At which order in the interaction does each density-matrix bound fail? 1,2-azaborine (C₄H₆BN), (8e, 8o)

The model geometry is planar Cs, with these bond lengths in Å: B–N 1.42; B–C4 1.51; C1–N 1.35; C1–C2 1.36; C2–C3 1.41; C3–C4 1.36; B–H1 1.17; N–H2 1.01; C1–H3 1.08; C2–H4 1.08; C3–H5 1.08; C4–H6 1.08. Angles: C4–B–N 115°, C1–N–B 123°, C3–C4–B 119°, H1–B–N 119°, H2–N–B 121°, H6–C4–B 123°, H3–C1–N 118°, H5–C3–C4 121°, H4–C2–C1 120°. H is the Coulomb Hamiltonian of 8 electrons in the 8 active orbitals of a ¹A′ CASSCF/6-31G solution, with 17 inner orbitals (17 a′) kept full. The orbitals listed are the canonical Hartree–Fock orbitals of this H. This finite model is defined by its integrals in double precision, and its lower bounds say nothing about the continuum.

Orbitals (Cs labels; main atomic weights):
1 (a″): π(B–N, C–N, C–C); N 2p 45%, C1 2p 26%
2 (a′): σ(B–H1); H1 1s 50%, B 2p 34%
3 (a″): π(C2–C3, C3–C4); C3 2p 37%, C2/C4 2p 37%
4 (a″): π(C1–C2, B–C4); C4 2p 28%, C2 2p 24%, C1 2p 22%
5 (a″): π*(C–N, C–C); C1 2p 32%, C4 2p 31%, C3 2p 21%
6 (a″): π*(C1–C2, C2–C3); C2 2p 33%, B 2p 28%, C3 2p 24%
7 (a″): π*(B–N, C–C, B–C); B 2p 37%, C4 2p 17%, N 2p 12%, non-valence 11%
8 (a′): σ*(B–H1); H1 1s 48%, B 2p 25%

The determinant Φ with occupations |22220000⟩ lies at −234.0479 hartree. E is H's lowest singlet eigenvalue, in millihartree (mEh) from there, and −E will be called the correlation energy. Now let F be Φ's Fock operator and H(λ) = F + λ(H − F), with integrals again in double precision. E(λ) is its lowest singlet eigenvalue minus ⟨Φ|H(λ)|Φ⟩. How do the lower bounds on E(λ)/λ² depend on λ?

Energy bounds are rounded outwards (lower ones down, upper ones up). The gaps and percentages that follow come from the printed numbers.

⟨H⟩ is linear in the one- and two-electron density matrices (the moments), so its minimum under conditions that every state obeys is a lower bound, here certified in interval arithmetic. The minimizing moments are called the optimum. With annihilators a, occupations n = a†a and their total N, ⟨B†B⟩ ≥ 0 for any linear combination B of monomials aa (D), a†a† (Q) or a†a (G). For aaa (T1) or a†aa (T2), the three-electron terms cancel in ⟨B†B + BB†⟩ ≥ 0. The moments are spin-invariant, and obey the sum rules ⟨X(N − 8)⟩ = ⟨XS_z⟩ = 0 for X = 1 or a†a.

The orbital energies are −536, −526, −389, −298, 173, 267, 486, 790 mEh. As λ → 0, E/λ² tends to the MP2 energy. In it, moving electrons i,j → a,b gives −c(x² + y² − xy)/Δ, with the repulsion integrals x = (i,a|j,b) and y = (i,b|j,a), the rise Δ in orbital energies, and c = 1, 2 or 4 orderings of the indices. The largest terms are:
2,2 → 8,8: (2,8|2,8) = 151, so −151²/2632 = −8.7
3,4 → 5,6: (3,5|4,6) = −38 and (3,6|4,5) = 5, so −4×(38² + 5² + 38×5)/1127 = −5.9
4,4 → 5,5: (4,5|4,5) = 71, so −71²/942 = −5.4
3,3 → 5,5: (3,5|3,5) = 68, so −68²/1124 = −4.1
4,4 → 6,6: (4,6|4,6) = 59, so −59²/1130 = −3.1
3,4 → 5,7: (3,5|4,7) = −28 and (3,7|4,5) = −32, so −4×(28² + 32² − 28×32)/1346 = −2.7
1,4 → 5,6: (1,5|4,6) = 22 and (1,6|4,5) = 30, so −4×(22² + 30² − 22×30)/1274 = −2.3
From unrounded integrals, all terms add up to −49.17 (uncertified).

Bounds on E/λ², from above by the numerically exact full-CI state Ψ, with each gap as a share of that correlation energy. Pauli caps each spin orbital at one electron, and – was not solved.
λ | weight of Φ | upper | D+Pauli | DQ | DG | DQG | DQG+T1 | DQG+T1+T2
1/32 | 0.99997 | −49.751 | −68514 (137614%) | −171.2 (244%) | −57.67 (16%) | −55.89 (12%) | −50.525 (1.6%) | –
1/16 | 0.99986 | −50.345 | −34450 (68328%) | −170.5 (239%) | −58.40 (16%) | −56.56 (12%) | −51.110 (1.5%) | –
1/8 | 0.9994 | −51.5817 | −17410 (33652%) | −169.3 (228%) | −59.91 (16%) | −57.97 (12%) | −52.336 (1.5%) | −51.5825 (0.0016%)
1/4 | 0.9973 | −54.2770 | −8877 (16255%) | −167.6 (209%) | −63.25 (17%) | −61.06 (12%) | −55.049 (1.4%) | −54.2807 (0.0068%)
1/2 | 0.9863 | −60.7848 | −4592 (7455%) | −168.2 (177%) | −71.39 (17%) | −68.56 (13%) | −61.757 (1.6%) | −60.8093 (0.040%)
1 | 0.899 | −81.486 | −2427 (2878%) | −454 (457%) | −97.01 (19%) | −92.41 (13%) | −83.64 (2.6%) | −81.723 (0.29%)
2 | 0.021 | −194.630 | −1372 (605%) | −1093 (462%) | −212.56 (9.2%) | −204.75 (5.2%) | −196.450 (0.94%) | −195.123 (0.25%)
−1/2 | 0.9937 | −41.6347 | −5874 (14008%) | −231.0 (455%) | −48.13 (16%) | −46.90 (13%) | −42.783 (2.8%) | −41.6458 (0.027%)
−1 | 0.981 | −36.2940 | −3277 (8929%) | −1087 (2895%) | −42.76 (18%) | −41.66 (15%) | −38.000 (4.7%) | −36.3477 (0.15%)
seconds at λ = 1 | – | – | 0.2 | 0.2 | 0.3 | 0.3 | 0.8 | 5.6

If a gap in E goes as λᵖ, then doubling λ multiplies the gap in E/λ² by 2ᵖ⁻².
conditions | λ | p
D+Pauli | 1/32 to 1/16 | 2 + log₂(34399.655/68464.249) = 1.0
DQ | 1/32 to 1/16 | 2 + log₂(120.155/121.449) = 2.0
DG | 1/32 to 1/16 | 2 + log₂(8.055/7.919) = 2.0
DQG | 1/32 to 1/16 | 2 + log₂(6.215/6.139) = 2.0
DQG+T1 | 1/32 to 1/16 | 2 + log₂(0.765/0.774) = 2.0
DQG+T1+T2 | 1/4 to 1/2 | 2 + log₂(0.0245/0.0037) = 4.7
To judge by these couplings: D+Pauli fails already at first order; DQ, DG, DQG and DQG+T1 get the second-order (MP2) term wrong; DQG+T1+T2 has an error that falls much faster than λ².

An eigenvalue is the least value of a condition's mean square over B with coefficients of norm 1. These are uncertified, like the moments below (– if above −10⁻⁵).
λ | 1/8 | 1/4 | 1/2 | 1 | 2 | −1/2 | −1
G at the DQ optimum | −0.0071 | −0.026 | −0.081 | −3.0 | −3.0 | −0.14 | −3.0
T1 at the DQG optimum | −0.00007 | −0.00031 | −0.0015 | −0.011 | −0.12 | −0.00076 | −0.0025
T2 at the DQG optimum | −0.00012 | −0.00055 | −0.0027 | −0.016 | −0.14 | −0.0012 | −0.0042

At λ = 1/4, the DQ optimum violates G, for example on orbitals 5 [π*(C–N, C–C)] and 6 [π*(C1–C2, C2–C3)]. Take B₁ = a†₆↑a₅↓ and B₂ = a†₅↑a₆↓.
rounded mean of | Ψ | DQ
B₁†B₁ = n₅↓(1−n₆↑) = n₅↓ − n₅↓n₆↑ | 0.0011 | −0.0005
B₂†B₂ = (1−n₅↑)n₆↓ = n₆↓ − n₅↑n₆↓ | 0.0006 | −0.0005
B₁†B₂ = a†₅↓a₆↑a†₅↑a₆↓ = −a†₅↑a†₅↓a₆↓a₆↑ | −0.0005 | −0.0023
The last column's −0.0005 for B₁ is already impossible, and the cross term makes it worse. For B = B₁ + B₂, ⟨B†B⟩ = −0.0005 − 0.0005 − 2×0.0023 = −0.0056, against 0.0007 in Ψ.

At λ = 1/4, the DQG optimum violates T1, for example on orbitals 1 [π(B–N, C–N, C–C)], 3 [π(C2–C3, C3–C4)], 4 [π(C1–C2, B–C4)], 5 [π*(C–N, C–C)] and 6 [π*(C1–C2, C2–C3)]. Take B₁ = a₄↑a₃↑a₁↑, B₂ = a₆↑a₅↑a₁↑ and B₃ = a₆↑a₅↑a₃↑ (braces are anticommutators).
rounded mean of | Ψ | DQG
{B₁†, B₁} = n₁↑n₃↑n₄↑ + (1−n₁↑)(1−n₃↑)(1−n₄↑) = 1 − n₁↑ − n₃↑ − n₄↑ + n₁↑n₃↑ + n₁↑n₄↑ + n₃↑n₄↑ | 0.99767 | 0.99807
{B₂†, B₂} = n₁↑n₅↑n₆↑ + (1−n₁↑)(1−n₅↑)(1−n₆↑) | 0.00023 | 0.00014
{B₃†, B₃} = n₃↑n₅↑n₆↑ + (1−n₃↑)(1−n₅↑)(1−n₆↑) | 0.00015 | 0.00010
{B₁†, B₂} = [n₁↑ + (1−n₁↑)]a†₃↑a†₄↑a₆↑a₅↑ = a†₃↑a†₄↑a₆↑a₅↑ | 0.01024 | 0.01305
{B₁†, B₃} = −[n₃↑ + (1−n₃↑)]a†₁↑a†₄↑a₆↑a₅↑ = −a†₁↑a†₄↑a₆↑a₅↑ | −0.00168 | −0.00296
{B₂†, B₃} = [n₅↑n₆↑ − (1−n₅↑)(1−n₆↑)]a†₁↑a₃↑ = −(1 − n₅↑ − n₆↑)a†₁↑a₃↑ | 0.00005 | 0.00010
For B = B₁ − 43B₂ + 28B₃, the last column gives ⟨B†B + BB†⟩ = 0.99807 + 1849×0.00014 + 784×0.00010 − 86×0.01305 − 56×0.00296 − 2408×0.00010 = −0.19353, against 0.44542 in Ψ.

At λ = 1/4, the DQG optimum violates T2, for example on orbitals 2 [σ(B–H1)], 5 [π*(C–N, C–C)] and 8 [σ*(B–H1)]. For B = a†₅↓a₈↓a₂↑, {B†, B} = n₂↑(1−n₅↓)n₈↓ + (1−n₂↑)n₅↓(1−n₈↓) = n₅↓ − n₂↑n₅↓ + n₂↑n₈↓ − n₅↓n₈↓ has the mean 0.00001 in Ψ, but −0.00006 in that optimum.

At λ = 2, the DQ optimum violates G, for example on orbitals 1 [π(B–N, C–N, C–C)], 2 [σ(B–H1)] and 4 [π(C1–C2, B–C4)]. Take B₁ = a†₂↑a₁↑ and B₂ = a†₂↑a₄↑.
rounded mean of | Ψ | DQ
B₁†B₁ = n₁↑(1−n₂↑) = n₁↑ − n₁↑n₂↑ | 0.079 | −0.123
B₂†B₂ = (1−n₂↑)n₄↑ = n₄↑ − n₂↑n₄↑ | 0.054 | −0.157
B₁†B₂ = (1 − n₂↑)a†₁↑a₄↑ | −0.011 | −0.640
The last column's −0.157 for B₂ is already impossible, and the cross term makes it worse. For B = B₁ + B₂, ⟨B†B⟩ = −0.123 − 0.157 − 2×0.640 = −1.560, against 0.111 in Ψ.

At λ = −1, the DG optimum violates Q, for example on orbitals 4 [π(C1–C2, B–C4)], 5 [π*(C–N, C–C)] and 6 [π*(C1–C2, C2–C3)]. Take B₁ = a†₆↑a†₆↓, B₂ = a†₅↑a†₅↓ and B₃ = a†₄↑a†₄↓.
rounded mean of | Ψ | DG
B₁†B₁ = (1−n₆↑)(1−n₆↓) = 1 − n₆↑ − n₆↓ + n₆↑n₆↓ | 0.9917 | 0.9898
B₂†B₂ = (1−n₅↑)(1−n₅↓) = 1 − n₅↑ − n₅↓ + n₅↑n₅↓ | 0.9881 | 0.9877
B₃†B₃ = (1−n₄↑)(1−n₄↓) = 1 − n₄↑ − n₄↓ + n₄↑n₄↓ | 0.0053 | 0.0040
B₁†B₂ = a₆↓a₆↑a†₅↑a†₅↓ = a†₅↑a†₅↓a₆↓a₆↑ | 0.0042 | 0.0051
B₁†B₃ = a₆↓a₆↑a†₄↑a†₄↓ = a†₄↑a†₄↓a₆↓a₆↑ | 0.0419 | 0.0457
B₂†B₃ = a₅↓a₅↑a†₄↑a†₄↓ = a†₄↑a†₄↓a₅↓a₅↑ | 0.0537 | 0.0561
For B = B₁ + B₂ − 16B₃, the last column gives ⟨B†B⟩ = 0.9898 + 0.9877 + 256×0.0040 + 2×0.0051 − 32×0.0457 − 32×0.0561 = −0.2459, against 0.2858 in Ψ.

The DQ gap is 24 times the DG gap with repulsion (λ = 1), and 162 times it with attraction (λ = −1).